⁹²Mo in the f5/2–p3/2–p1/2–g9/2 shell model with a surface delta force, spin 0

⁹²Mo is modelled as 14 protons outside an inert ⁷⁸Ni core, in the finite basis of the orbits 0f5/2, 1p3/2, 1p1/2 and 0g9/2 at ε = 0, 1.1, 2.5 and 4 MeV. They interact only through the surface delta force −4πA δ(Ω₁₂), with all radial integrals set to 1 and A = 0.3 MeV. Bound E, the lowest of the 454 levels with spin I = 0 and either parity.

Bounds are rounded outwards (lower ones down, upper ones up). Gaps come from the printed numbers, and each set of other percentages is rounded to sum to 100%, counting any unlisted rest.

Some diagonal elements of the interaction V, in MeV:
p3/2–p3/2, J = 0, 2: −0.60, −0.12
p3/2–p1/2, J = 1, 2: 0, −0.24
p3/2–g9/2, J = 3…6: −0.57, 0, −0.18, 0
p1/2–p1/2, J = 0: −0.30
p1/2–g9/2, J = 4, 5: 0, −0.27
g9/2–g9/2, J = 0, 2, 4, 6, 8: −1.50, −0.36, −0.19, −0.11, −0.06
Between J = 0 pairs in f5/2, p3/2, p1/2, g9/2, V ≈ [−0.90, −0.73, −0.52, −1.16; −0.73, −0.60, −0.42, −0.95; −0.52, −0.42, −0.30, −0.67; −1.16, −0.95, −0.67, −1.50].

Average over all determinants of (f5/2)⁶ (p3/2)⁴ (p1/2)² (g9/2)². Pair counts times means of the unrounded V are 15·(−0.180) for f5/2–f5/2, 24·(−0.150) for f5/2–p3/2, 12·(−0.150) for f5/2–p1/2, 12·(−0.150) for f5/2–g9/2, 6·(−0.200) for p3/2–p3/2, 8·(−0.150) for p3/2–p1/2, 8·(−0.150) for p3/2–g9/2, 1·(−0.300) for p1/2–p1/2, 4·(−0.150) for p1/2–g9/2 and 1·(−0.167) for g9/2–g9/2. With Σε = 17.4, this centroid, taken without regard to spin, is 2.83.

H is the sum over 91 pairs of V + (ε₁ + ε₂)/13, whose lowest eigenvalues are at least −2.977 (J = 0⁺), −1.144 (J = 2⁺), −0.456 (J = 4⁺), −0.269 (J = 3⁻) and −0.217 (J = 5⁻). So E ≥ 91·(−2.977) ≥ −270.91. By Yang's bound one pair state holds at most 14·10/(2·22) = 35/11 pairs, so filling the multiplets gives E ≥ (35/11)·(−2.977) + (175/11)·(−1.144) + (315/11)·(−0.456) + (245/11)·(−0.269) + 21·(−0.217) ≥ −51.28.

Minimizing ⟨H⟩ over two-body density matrices that obey necessary conditions gives a lower bound. Coupled to good angular momentum, the matrix has 65 entries, with ⟨I²⟩ = 0. D, Q and G require ⟨O†O⟩ ≥ 0 for O = aa, a†a† and a†a, and T1 and T2 require ⟨O†O + OO†⟩ ≥ 0 for a†a†a† and a†a†a, in blocks labelled by the rank and parity of O. Where a row's optimum clearly violates a block not yet imposed, one is named.
conditions | blocks, largest size | E ≥ | gap | violated eigenvalue | time
D | 13, 6 | −158.129 | 6257% | G(1⁺): −9.4 | 20 ms
DQ | 26, 6 | −37.810 | 1505% | G(1⁺): −3.1 | 40 ms
DG | 29, 9 | −0.679 | 39% | Q(0⁺): −0.39 | 70 ms
DQG | 42, 9 | 0.074 | 8.8% | T2(3/2⁺): −0.025 | 70 ms
+T1 | 63, 16 | 0.076 | 8.8% | T2(11/2⁺): −0.019 | 0.2 s
+T2 | 88, 50 | 0.278 | 0.79% | – | 1 s
From above, seniority 0 (20 states, 9 ms) gives 0.391 and diagonalization in the better parity sector (12,240 states, 1 s) gives 0.298. So 0.278 ≤ E ≤ 0.298 MeV, with the lower bound from the +T2 row, whose own certificate isn't printed. Gaps to that upper bound are shares of 2.532 MeV, the trial state's gain below the centroid.

In the trial state, the DQG certificate's squares make up its gap of 0.224 MeV (Q 60%, G 39%, D 1%). Of its 16 G blocks, these matter most. Listed, from unrounded values, are the lowest eigenvalue at the DQ optimum, the MeV lost if the block is dropped, its squares' value in the trial state, and the main transitions in its leading square (where that is well determined).
block | eigenvalue | loss | value | transitions
(1⁺) | −3.11 | 0.62 | 0.01 | –
(3⁺) | −1.82 | 0.22 | 0.02 | 37% p1/2→f5/2, 31% f5/2→f5/2, 14% p3/2→f5/2
(2⁻) | −0.87 | 0.091 | 0.01 | 96% g9/2→f5/2
(3⁻) | −1.13 | 0.091 | 0.01 | 65% g9/2→p3/2, 30% g9/2→f5/2
(5⁻) | −1.50 | 0.054 | 0.01 | 46% g9/2→p1/2, 39% g9/2→f5/2, 8% g9/2→p3/2
(4⁻) | −1.50 | 0.045 | 0.01 | 51% g9/2→p1/2, 25% g9/2→p3/2, 17% g9/2→f5/2
(2⁺) | −2.35 | 0.032 | 0.01 | 38% p3/2→f5/2, 22% f5/2→p3/2, 19% p1/2→p3/2

The orbits' occupations (uncertified), and the number of pairs in the fullest J = 0 state:
optimum | f5/2 | p3/2 | p1/2 | g9/2 | pairs
DQ | 4.90 | 2.80 | 0.96 | 5.33 | 17.39
DQG | 5.84 | 3.82 | 1.76 | 2.58 | 1.72
+T1 | 5.84 | 3.82 | 1.76 | 2.58 | 1.72
+T2 | 5.86 | 3.83 | 1.77 | 2.54 | 1.74
seniority 0 | 5.86 | 3.83 | 1.73 | 2.58 | 1.80
diagonalization | 5.86 | 3.84 | 1.76 | 2.54 | 1.75

The lowest level of each of these spins, with the same H, has these two lower bounds and upper bound:
I | DQG | +T2 | E ≤
0 | 0.07 | 0.27 | 0.30
2 | 0.13 | 0.32 | 1.93
4 | 0.30 | 0.58 | 2.16
6 | 0.60 | 1.02 | 2.26
8 | 1.16 | 1.72 | 2.31
10 | 1.92 | 2.76 | 4.63
Above the I = 0 level, I = 2 lies at 0.02 to 1.66, I = 4 lies at 0.28 to 1.89 and I = 6 lies at 0.72 to 1.99 MeV, and I = 8 and 10 lie above it too.